Pairing of 48 active spin-½ atoms in shells of an isotropic three-dimensional trap: quasi-spin bounds

Above three frozen levels, the model keeps three levels at ε = 0, 1, 2 (in model units), with room for 10, 15, 21 time-reversed pairs. Of the 48 spin-½ atoms, one in level 2 and one in level 3 stay unpaired (seniority 2), and their fixed energy 3 is left out. With p_j pairs in level j, and S₊ = Σ S_j₊ creating a pair in any state,
H = 2 p₂ + 4 p₃ − G S₊S₋, G = 0.08.
Bound the lowest energy E in this sector.

Bounds are rounded outwards (lower ones down, upper ones up), and the terms that go into them to the safe side. Gaps come from the printed numbers, unless stated otherwise.

Blocking leaves Ω = 10, 14, 20 places for 23 pairs. The levels are quasi-spins 5, 7, 10, with S_j₊S_j₋ = p_j(Ω_j − p_j + 1). The Fermi sea p = (10, 13, 0) gives E ≤ 26 − 0.08·(10·1 + 13·2) = 23.12. The total quasi-spin is ≤ 22, so its Casimir gives S₊S₋ ≤ 23·22 = 506 and E ≥ 26 − 0.08·506 = −14.48. The state φ that attains 506 fills each level to 23/44, and has energy (23/44)·108 − 40.48 ≤ 15.98.

Schur complement. The state φ draws 23 of 44 places without replacement, so its energy variance is (23·21/43)·[376/44 − (108/44)²] ≤ 28.314. Orthogonal to φ the quasi-spin is ≤ 21, so S₊S₋ ≤ 22·21 and H ≥ 26 − 0.08·462 = −10.96. With φ's energy rounded down, the lower root of (15.974 − E)(−10.96 − E) = 28.314 gives E ≥ −11.98.

Pair vibrations (RPA). Close the lowest two levels, with 24 pairs and energy 28. Let b = S_j₋/√Ω_j above and S_j₊/√Ω_j below. Then b†b is at most the number of excitations and [b, b†] ≤ 1, so Bogoliubov's sum of squares for true bosons, if stable, still bounds H from below. Give the bosons the coupling 0.026, and bound the other 0.054 of G by the Casimir. The modes solve
10/z + 14/(z − 2) + 20/(4 − z) = 1/0.026.
At z = 2.739 the left side is at most 3.651 + 18.945 + 15.861 < 1/0.026, so this chemical potential is stable, and the roots below that are ≤ 0.244 and 2.739. Their shifts from the closed levels give the zero-point energy, and the missing pair counts at the chemical potential, so E ≥ 28 − 2.739 − (0.244 − 0) − (2.739 − 2) − 0.054·506 ≥ −3.05.

Cauchy–Schwarz. Here the hole ordering S₊S₋ = S₋S₊ + 2 does better. With weights w = 0.2, 0.33, 0.47 of sum 1, S₋S₊ ≤ Σ S_j₋S_j₊/w_j, so H ≥ Σ f_j(p_j) − 0.16 with convex f_j:
f₁ = −(0.08/0.2)(p + 1)(10 − p), increments −3.20, −2.40, −1.60, −0.80, …, 4.00
f₂ = 2 p − (0.08/0.33)(p + 1)(14 − p), increments −0.91, −0.42, 0.06, 0.55, …, 5.39
f₃ = 4 p − (0.08/0.47)(p + 1)(20 − p), increments 0.94, 1.28, 1.62, 1.96, …, 7.40
The 23 smallest increments end at 2.97 (next: 2.98) and give p = (8, 9, 6), so E ≥ −7.2 + 5.878 + 7.319 − 0.16 ≥ 5.83.

Two-level pieces. Write H as a sum of two pieces, each with one step of the spectrum and a share of G, so that E is at least the sum of their minima. With q pairs above level k, a piece is tridiagonal in q, for two quasi-spins that Perron–Frobenius makes maximal.
k | piece | quasi-spins | q | lowest ≥
1 | 2 q − 0.0304 S₊S₋ | 5, 17 | 13 to 23 | 15.399
2 | 2 q − 0.0496 S₊S₋ | 12, 10 | 0 to 20 | −9.312
Summing both, E ≥ 6.08.

The projected BCS state (S₁₊ + 0.58 S₂₊ + 0.31 S₃₊)²³|blocked⟩/23! has a squared norm of about 1.67, the t²³ coefficient of (1 + t)¹⁰ (1 + 0.3364 t)¹⁴ (1 + 0.0961 t)²⁰. It has ⟨p⟩ ≈ 8.29, 8.60, 6.11 and, from unrounded values, Σ 2ε_j⟨p_j⟩ ≤ 41.63609 and ⟨S₊S₋⟩ ≥ 416.60797, so E ≤ 41.63609 − 0.08·416.60797 ≤ 8.3075. Barta's least and greatest local energies Hψ/ψ for a converged ψ > 0 (158 components, 20 ms) give 8.3001 ≤ E ≤ 8.3002, with ⟨p⟩ ≈ 8.28, 8.57, 6.15. That upper bound is a gain of 14.8198 on the sea, of which this projected state misses 0.049%.

The column G = 0.08 gives the gap from each lower bound above to 8.3002, as a share of that gain. The other two use their own gains, and retuned, unrounded bounds.
method | G = 0.02 | G = 0.08 | G = 0.32 | time
Casimir | 3909% | 154% | 23% | <1 ms
Schur | 3930% | 137% | 13% | 1 ms
bosons | 34% | 77% | 14% | 40 ms
Cauchy–Schwarz | 232% | 17% | 10% | 40 ms
two-level pieces | 128% | 15% | 0.54% | 9 ms